Cutting a seven-site cluster with 12 bonds into fragments: lower bounds in the Hubbard model

The seven sites have one orbital each, and the 12 bonds are 1–2–3–4–5, 1–4, 1–5, 1–6, 2–5, 2–7, 3–5, 3–7 and 4–6. The Hamiltonian is H = −t Σ hᵢⱼ + Σ εᵢnᵢ + U Σ nᵢ↑nᵢ↓, where hᵢⱼ = Σσ (c†ᵢσ cⱼσ + h.c.) hops along a bond. Here t = −1 and U = 8, so energies are in units of |t|. The site energy εᵢ is −1 on site 5, and 0 elsewhere.

We bound E₀, the lowest energy of this finite lattice model with six electrons, using interacting pieces of at most five sites.

Bounds are rounded outwards (lower ones down, upper ones up, after a tiny safety margin that can shift even round values), unless marked “about”. Gaps and percentages come from the printed numbers.

From above, the best determinant found, with Sᶻ = 1, gives −4.848 and a Lanczos vector of spin 0 over 1225 determinants gives E₀ ≤ −5.855, with a hopping energy of −6.77. For a lower bound, put xᵢ = nᵢ − 1 and qᵢ = xᵢ²/2. Since Σxᵢ = −1, the on-site terms equal 8Σqᵢ − x₅ − 5, and any multiple μ(Σxᵢ + 1) can be subtracted. If H is cut into pieces, E₀ is at least the sum of their lowest eigenvalues, each taken over all electron numbers N and spins S (Anderson's bound).

Start with the triangles and squares. Each term is shared equally among those of the seven pieces that contain it. Here μ = −3, which leaves a constant of −2. Like pieces share a row.

piece | how many | N, S | energy ≥
(1/2)(h₁₂ + h₃₄) + (1/3)(h₁₄ + h₂₃) + 2(q₁ + q₂ + q₃ + q₄) + (3/4)(x₁ + x₂ + x₃ + x₄) | 1 | 3, 1/2 | −0.968
(1/2)(h₁₂ + h₁₅ + h₂₅) + 2(q₁ + q₂ + q₅) + (3/4)(x₁ + x₂) + (1/2)x₅ | 2 | 2, 1 | −0.676
(1/3)h₁₄ + (1/2)(h₁₅ + h₄₅) + 2(q₁ + q₄ + q₅) + (3/4)(x₁ + x₄) + (1/2)x₅ | 2 | 3, 1/2 | −0.645
(1/3)h₁₄ + h₁₆ + h₄₆ + 2(q₁ + q₄) + 8q₆ + (3/4)(x₁ + x₄) + 3x₆ | 2 | 3, 1/2 | −1.204

So E₀ ≥ −2 − 0.968 − 2×0.676 − 2×0.645 − 2×1.204 = −8.018. The pieces' ground states disagree: ⟨h₁₄⟩ is −0.47 in {1, 2, 3, 4} but 0.11 in {1, 4, 6} (the symmetry-averaged trial state has −0.30), and ⟨q₁⟩ is 0.063 in {1, 4, 5} but 0.184 in {1, 2, 5} (the trial state has 0.117). Moving a little of a term to the piece where it contributes the higher energy raises the sum.

The next table tunes the shares, then adds a free-electron piece that spans the whole graph (its minimum is −Σ|one-electron levels|), and then lets overlapping pieces trade terms Sᵢ·Sⱼ, xᵢxⱼ and longer hops that cancel in the sum. Each entry has its own tuned μ. A piece that lies inside a larger one is dropped.

pieces | how many | sites in each | equal | tuned | free piece | trades | gap/hopping energy | seconds
bonds | 12 | 2 | −14.985 | −14.748 | −9.674 | −9.674 | 56% | 0.3
stars (a site and its neighbours) | 5 | 5 | −6.474 | −6.220 | −6.220 | −6.109 | 3.8% | 1.4
connected triples | 20 | 3 | −9.930 | −7.129 | −7.050 | −7.047 | 18% | 1.5
triangles and squares | 7 | 3–4 | −7.997 | −7.057 | −7.050 | −6.909 | 16% | 0.8
connected sets of four | 25 | 4 | −8.664 | −6.706 | −6.706 | −6.498 | 9.5% | 3.3
fused triangles and squares (joined in pairs where they share a bond) | 5 | 4–5 | −7.306 | −6.347 | −6.347 | −6.208 | 5.2% | 2.1

For the stars, the three steps remove 41%, 0% and 18% of the equal shares' gap. Without the free piece, the tuned bonds do worse than simply dropping U, which gives about −11.25.

Here is a whole certificate on the stars, with the shares from the column “trades” rounded. Here μ = −2.53, which leaves a constant of −2.47. Copies are images under the symmetries of H. A piece's slack is its mean in the symmetry-averaged trial state less its bound.

piece | copies | N, S | energy ≥ | slack
0.46(h₁₂ + h₃₄) + 0.02(h₁₃ + h₂₄) + 0.34(h₁₄ + h₂₃) + 0.36(h₁₅ + h₂₅ + h₃₅ + h₄₅) + 1.91(q₁ + q₂ + q₃ + q₄) + 2.92q₅ + 0.41(x₁ + x₂ + x₃ + x₄) + 0.49x₅ − 0.48(x₁x₂ + x₃x₄) + 0.22(x₁x₃ + x₂x₄) + 0.2(x₁x₄ + x₂x₃) − 0.06(x₁x₅ + x₂x₅ + x₃x₅ + x₄x₅) − 0.08(S₁·S₂ + S₃·S₄) + 0.12(S₁·S₃ + S₂·S₄) − 0.06(S₁·S₄ + S₂·S₃) + 0.01(S₁·S₅ + S₂·S₅ + S₃·S₅ + S₄·S₅) | 1 | 4, 0 | −0.799 | 0.082
0.27h₁₂ − 0.01h₁₃ + 0.19(h₁₅ + h₃₅) + 0.33h₂₃ + 0.26h₂₅ + 0.5(h₂₇ + h₃₇) + 1.14q₁ + 3.52q₂ + 1.43q₃ + 1.27q₅ + 4q₇ + 0.43x₁ + 1.27(x₂ + x₇) + 0.42x₃ + 0.26x₅ + 0.24x₁x₂ − 0.11x₁x₃ − 0.16x₁x₅ − 0.1(x₂x₃ + x₃x₅) + 0.32x₂x₅ + 0.45x₂x₇ − 0.45x₃x₇ + 0.04S₁·S₂ − 0.06S₁·S₃ + 0.06S₁·S₅ + 0.03S₂·S₃ + 0.09S₂·S₅ − 0.16S₃·S₅ | 4 | 4, 0 | −0.714 | 0.046
−0.01(x₆ + x₇) | 1 | free | −0.021 | 0.023

So E₀ ≥ −2.47 − 0.799 − 4×0.714 − 0.021 = −6.146. The slacks of all copies add up to 0.289, which is this certificate's gap up to rounding, and 64% of that lies in the piece on {1, 2, 3, 5, 7} and its images. The best entry in the table of all the cuts gives −6.109 ≤ E₀ ≤ −5.855.